Cluster expansion of a lattice gas on the Lieb lattice: how to share the energy among clusters

The infinite Lieb lattice consists of the integer points (x, y) with no odd coordinate (type A) or one (type B), with metric R² = x² + y². Each site has an occupation n = 0 or 1, and H = Σ V nᵢnⱼ + Σ W nᵢnⱼnₖ − Σ μ nᵢ, counting each pair once, with couplings labelled by symmetry class. W₁ acts on every image of the right triangle (0,0), (1,0), (0,1) (4/3 per site). W₂ acts on every image of the straight row (0,0), (1,0), (2,0) (2/3 per site).

class | R² | example | pairs per site
1 | 1 | (0,0) to (1,0), A–B | 4/3
2 | 2 | (1,0) to (0,1), B–B | 4/3
3 | 4 | (0,0) to (2,0), A–A | 2/3

Bound the ground-state energy per site, E₀, for (V₁, V₂, V₃, W₁, W₂, μ) = (8, 1, 1, −1, 1, 2), (10, 4, 3, −1, −2, 17) and (−8, 5, 3, 2, −1, 4).

With spatial averages θ = ⟨n⟩, P = ⟨nᵢnⱼ⟩ and T = ⟨nᵢnⱼnₖ⟩, the energy per site is E = (4/3)V₁P₁ + (4/3)V₂P₂ + (2/3)V₃P₃ + (4/3)W₁T₁ + (2/3)W₂T₂ − (1/3)μθ_A − (2/3)μθ_B. If a cluster's energy ε averages to E over its symmetry images, then E₀ ≥ min ε. Equal shares divide each coefficient by the number of such terms in the cluster. Optimized shares, from a linear program, move weight between terms that are congruent under the lattice's symmetries. Consistent marginals also allow differences of congruent products that are not in H, which average to zero too. Every bound is checked exactly on all states. The clusters need not be nested, and a site's letter also stands for its value.

sites | cluster | terms in θ_A, θ_B, P₁, P₂, P₃, T₁, T₂ | states up to symmetry
5 | a (0,0), b (1,0), c (2,0), d (0,1), e (0,2) | 3, 2, 4, 1, 2, 1, 2 | 20
8 | a (0,0), b (1,0), c (2,0), d (0,1), e (2,1), f (0,2), g (1,2), k (2,2) | 4, 4, 8, 4, 4, 4, 4 | 51
9 | a (0,−2), b (0,−1), c (−2,0), d (−1,0), e (0,0), f (1,0), g (2,0), k (0,1), l (0,2) | 5, 4, 8, 4, 4, 4, 4 | 110
13 | a (−2,−2), b (0,−2), c (2,−2), d (0,−1), e (−2,0), f (−1,0), g (0,0), k (1,0), l (2,0), m (0,1), o (−2,2), p (0,2), r (2,2) | 9, 4, 8, 4, 12, 4, 4 | 1236

The 5-site cluster can be checked by hand. The table below lists its states up to symmetry, with their sums of the terms in θ_A, θ_B, P₁, P₂, P₃, T₁, T₂, and their energies.
For (8, 1, 1, −1, 1, 2), equal shares for (θ_A, θ_B, P₁, P₂, P₃, T₁, T₂) are (−2/9, −2/3, 8/3, 4/3, 1/3, −4/3, 1/3), which gives ε₁ ≥ −8/9. Adding (2/9)(c + e) − (4/9)a, which averages to 0, gives ε₁′ ≥ −2/3.
For (10, 4, 3, −1, −2, 17), equal shares are (−17/9, −17/3, 10/3, 16/3, 1, −4/3, −2/3), which gives ε₂ ≥ −68/9. Adding (14/9)(c + e) − (28/9)a − (4/3)(bc + de) + (4/3)(ab + ad), which averages to 0, gives ε₂′ ≥ −6.
For (−8, 5, 3, 2, −1, 4), equal shares are (−4/9, −4/3, −8/3, 20/3, 1, 8/3, −1/3), which gives ε₃ ≥ −62/9. Adding −(5/9)(c + e) + (10/9)a, which averages to 0, gives ε₃′ ≥ −19/3.

abcde | sums of its terms | 9ε₁ | 3ε₁′ | 9ε₂ | 3ε₂′ | 9ε₃ | 3ε₃′
00000 | 0, 0, 0, 0, 0, 0, 0 | 0 | 0 | 0 | 0 | 0 | 0
00001 | 1, 0, 0, 0, 0, 0, 0 | −2 | 0 | −17 | −1 | −4 | −3
00010 | 0, 1, 0, 0, 0, 0, 0 | −6 | −2 | −51 | −17 | −12 | −4
00011 | 1, 1, 1, 0, 0, 0, 0 | 16 | 6 | −38 | −12 | −40 | −15
00101 | 2, 0, 0, 0, 0, 0, 0 | −4 | 0 | −34 | −2 | −8 | −6
00110 | 1, 1, 0, 0, 0, 0, 0 | −8 | −2 | −68 | −18 | −16 | −7
00111 | 2, 1, 1, 0, 0, 0, 0 | 14 | 6 | −55 | −13 | −44 | −18
01010 | 0, 2, 0, 1, 0, 0, 0 | 0 | 0 | −54 | −18 | 36 | 12
01011 | 1, 2, 1, 1, 0, 0, 0 | 22 | 8 | −41 | −13 | 8 | 1
01111 | 2, 2, 2, 1, 0, 0, 0 | 44 | 16 | −28 | −8 | −20 | −10
10000 | 1, 0, 0, 0, 0, 0, 0 | −2 | −2 | −17 | −15 | −4 | 2
10001 | 2, 0, 0, 0, 1, 0, 0 | −1 | −1 | −25 | −13 | 1 | 2
10010 | 1, 1, 1, 0, 0, 0, 0 | 16 | 4 | −38 | −18 | −40 | −10
10011 | 2, 1, 2, 0, 1, 0, 1 | 44 | 14 | −22 | −12 | −62 | −19
10101 | 3, 0, 0, 0, 2, 0, 0 | 0 | 0 | −33 | −11 | 6 | 2
10110 | 2, 1, 1, 0, 1, 0, 0 | 17 | 5 | −46 | −16 | −35 | −10
10111 | 3, 1, 2, 0, 2, 0, 1 | 45 | 15 | −30 | −10 | −57 | −19
11010 | 1, 2, 2, 1, 0, 1, 0 | 34 | 10 | −23 | −9 | 8 | 6
11011 | 2, 2, 3, 1, 1, 1, 1 | 62 | 20 | −7 | −3 | −14 | −3
11111 | 3, 2, 4, 1, 2, 1, 2 | 90 | 30 | 9 | 3 | −36 | −12

For (8, 1, 1, −1, 1, 2), take particles only where x ≡ 1 mod 2 (3-site cell). Its moments (θ_A, θ_B, P₁, P₂, P₃, T₁, T₂) are (0, 1/2, 0, 0, 0, 0, 0), so E₀ ≤ −2/3. The table gives a lowest state of each cluster under equal shares, and its lower bounds. Gaps, in brackets, are relative to the ordering energy (a uniformly random configuration’s energy minus this one’s), 25/12 + 2/3 = 11/4. Consistent marginals gain nothing over optimized shares on these clusters. An entry “same” repeats the bound to its left.

sites | lowest state | equal | optimized
5 | 00110 | −8/9 (8.1%) | −2/3
8 | 00011000 | −2/3 | same
9 | 011000110 | −14/15 (9.7%) | −2/3
13 | 1010010100101 | −26/27 (11%) | −2/3

So E₀ = −2/3. On 5 sites equal shares pick 00110, which, averaged over the cluster's symmetries, gives ⟨a⟩ = 0 but ⟨c⟩ = 1/2, although these are congruent.

For (10, 4, 3, −1, −2, 17), take vacancies on type A and particles on type B. Its moments are (0, 1, 0, 1, 0, 0, 0), so E₀ ≤ −6. Gaps, in brackets, are relative to the ordering energy, −11/3 + 6 = 7/3. Consistent marginals gain nothing over optimized shares on these clusters.

sites | lowest state | equal | optimized
5 | 00110 | −68/9 (67%) | −6
8 | 01011010 | −6 | same
9 | 011000110 | −119/15 (83%) | −6
13 | 1011100011101 | −79/9 (119%) | −6

So E₀ = −6.

For (−8, 5, 3, 2, −1, 4), take vacancies only where x ≡ 1 mod 2 (3-site cell). Its moments are (1, 1/2, 1/2, 0, 1, 0, 1/2), so E₀ ≤ −19/3. Gaps, in brackets, are relative to the ordering energy, −9/4 + 19/3 = 49/12. Consistent marginals gain nothing over optimized shares on these clusters.

sites | lowest state | equal | optimized
5 | 10011 | −62/9 (14%) | −19/3
8 | 10111101 | −19/3 | same
9 | 001111100 | −34/5 (11%) | −19/3
13 | 0000111110000 | −64/9 (19%) | −19/3

So E₀ = −19/3.

The linear programs for the two largest clusters took 0.06 s on 9 sites and 0.4 s on 13 sites.